Replacing the long-range repulsion in a C₁₂H₁₂ non-Kekulé diradical with one square by a short-range lower bound

The molecule is C₁₂H₁₂, with the SMILES [CH2]C=CC(=CC1=CC=C1)C([CH2])=C. Its 12 carbons, numbered in that order, have one π orbital each, and the 12 bonds are 1–2–…–9, 10–11, 4–10, 6–9 and 10–12. The Hamiltonian is H = −t Σ hᵢⱼ + U Σ nᵢ↑nᵢ↓ + Σ Vᵢⱼ(nᵢ − 1)(nⱼ − 1), where hᵢⱼ = Σσ (c†ᵢσ cⱼσ + h.c.) hops along a bond. Here t = 2.4 eV and U = 8 eV. The geometry is idealized as flat, with bonds of 1.4 Å, regular rings, radial bonds from the rings and 120° angles in the chains; 1–2–3–4, 2–3–4–5, 10–4–5–6, 3–4–10–11 and 4–5–6–9 are trans. The last sum has each pair of atoms once. At r Å apart, Vᵢⱼ is the screened form U/(2√(1 + 0.6117r²)) rounded to 0.01 eV, which at the shortest distances gives 2.70 eV at 1.40 Å, 2.17 eV at 1.98 Å and 1.87 eV at 2.42 Å.

E₀ is the lowest energy of this finite Pariser–Parr–Pople model with 12 π electrons. How much of the repulsion can a short-range model keep, while staying below it as an operator?

Bounds are rounded outwards (lower ones down, upper ones up), and the uniform repulsion W is rounded down. Errors come from the printed numbers.

Up to one-body terms the repulsion is ½Σᵢⱼ Vᵢⱼnᵢnⱼ, with Vᵢᵢ = U. Some of its rows are:
atom 1: 8.00, 2.70, 1.87, 1.31, 1.02, 0.98, 1.08, 0.85, 0.79, 1.16, 0.89, 1.31
atom 2: 2.70, 8.00, 2.70, 1.87, 1.31, 1.16, 1.20, 0.91, 0.90, 1.66, 1.16, 1.87
atom 3: 1.87, 2.70, 8.00, 2.70, 1.87, 1.66, 1.67, 1.18, 1.17, 1.87, 1.31, 1.66
atom 4: 1.31, 1.87, 2.70, 8.00, 2.70, 1.87, 1.53, 1.15, 1.28, 2.70, 1.87, 1.87
atom 5: 1.02, 1.31, 1.87, 2.70, 8.00, 2.70, 1.77, 1.42, 1.77, 1.87, 1.66, 1.31
atom 6: 0.98, 1.16, 1.66, 1.87, 2.70, 8.00, 2.70, 2.17, 2.70, 1.31, 1.16, 1.02

Put xᵢ = nᵢ − 1, so that Σxᵢ = 0; all eigenvalues below are on such neutral vectors. If V − W is positive semidefinite on them, dropping ½x·(V − W)x can only lower the energy. This is Onsager's argument, and it leaves the repulsion W and a one-body potential. The simpler model's ground state, tried in the full H, also gives an upper bound. A uniform on-site W can be as large as V's least eigenvalue, 4.619 eV, whose charge pattern is (0.02, −0.11, 0.26, −0.53, 0.40, −0.42, 0.21, −0.16, 0.21, 0.40, −0.17, −0.11). With W = 4.61 eV, the dropped term's mean in H's numerical ground state is spread over V's eigenvectors as follows.

eigenvalue v | ⟨x²⟩ along it | ½(v − 4.61)⟨x²⟩
4.619 | 0.5433 | 0.002
4.719 | 0.4634 | 0.025
4.910 | 0.4774 | 0.072
5.111 | 0.4384 | 0.110
5.416 | 0.3972 | 0.160
5.723 | 0.2695 | 0.150
5.955 | 0.2365 | 0.159
6.221 | 0.2439 | 0.196
7.364 | 0.1427 | 0.196
8.911 | 0.0839 | 0.180
11.498 | 0.0418 | 0.144

A small semidefinite program then chooses, for each of three ranges, a W that is positive semidefinite on neutral vectors and makes that mean nearly least, and V − W ⪰ 0 is checked exactly after rounding. The longest-ranged W is not shown. The table has each entry where some W isn't 0.

atom or pair | V | W on-site | W up to one bond
1 | 8.00 | 5.87 | 6.15
2 | 8.00 | 4.35 | 5.34
3 | 8.00 | 5.09 | 5.21
4 | 8.00 | 4.29 | 5.37
5 | 8.00 | 4.99 | 5.67
6 | 8.00 | 4.17 | 5.02
7 | 8.00 | 4.85 | 5.60
8 | 8.00 | 4.84 | 6.18
9 | 8.00 | 4.86 | 5.68
10 | 8.00 | 4.09 | 5.30
11 | 8.00 | 5.69 | 5.66
12 | 8.00 | 5.97 | 5.85
1–2 | 2.70 | 0 | 0.60
2–3 | 2.70 | 0 | 0.32
3–4 | 2.70 | 0 | 0.34
4–5 | 2.70 | 0 | 0.52
4–10 | 2.70 | 0 | 0.36
5–6 | 2.70 | 0 | 0.45
6–7 | 2.70 | 0 | 0.21
6–9 | 2.70 | 0 | 0.18
7–8 | 2.70 | 0 | 0.68
8–9 | 2.70 | 0 | 0.77
10–11 | 2.70 | 0 | 0.32
10–12 | 2.70 | 0 | 0.51

Each interacting model's energy is certified by Barta's inequality in Lieb's cone of spin-reflection-positive states, in about 9.8 s. The best determinant found, which breaks spin symmetry with |n↑ − n↓| up to 0.75, gives −19.424 eV, which is 1.705 eV above the last row's upper bound. Errors are measured from that bound, as shares of this correlation energy.

W | largest eigenvalue of V − W | dropped term's mean in H's state | Σ⟨nᵢ↑nᵢ↓⟩ in the simpler model | E₀ ≥ | E₀ ≤ | lower bound's error
none (Hartree) | 11.50 | 9.090 | degenerate | −33.253 | – | 711%
uniform on-site | 6.89 | 1.394 | 1.85 | −22.646 | −20.993 | 89%
on-site | 6.70 | 1.048 | 1.79 | −22.260 | −21.036 | 66%
up to one bond | 5.05 | 0.497 | 1.73 | −21.651 | −21.103 | 31%
up to two bonds | 2.36 | 0.289 | 1.70 | −21.426 | −21.122 | 17%
all of V | 0.00 | 0.000 | 1.67 | −21.130 | −21.129 | –

Cutting V off in the fluctuations x, while keeping the one-body potential, isn't safe. Taking U alone or U and the bonds' Vᵢⱼ as W leaves least eigenvalues of −3.38 and −3.91 eV in V − W, and gives energies of about −17.394 and −20.853 eV, both above E₀.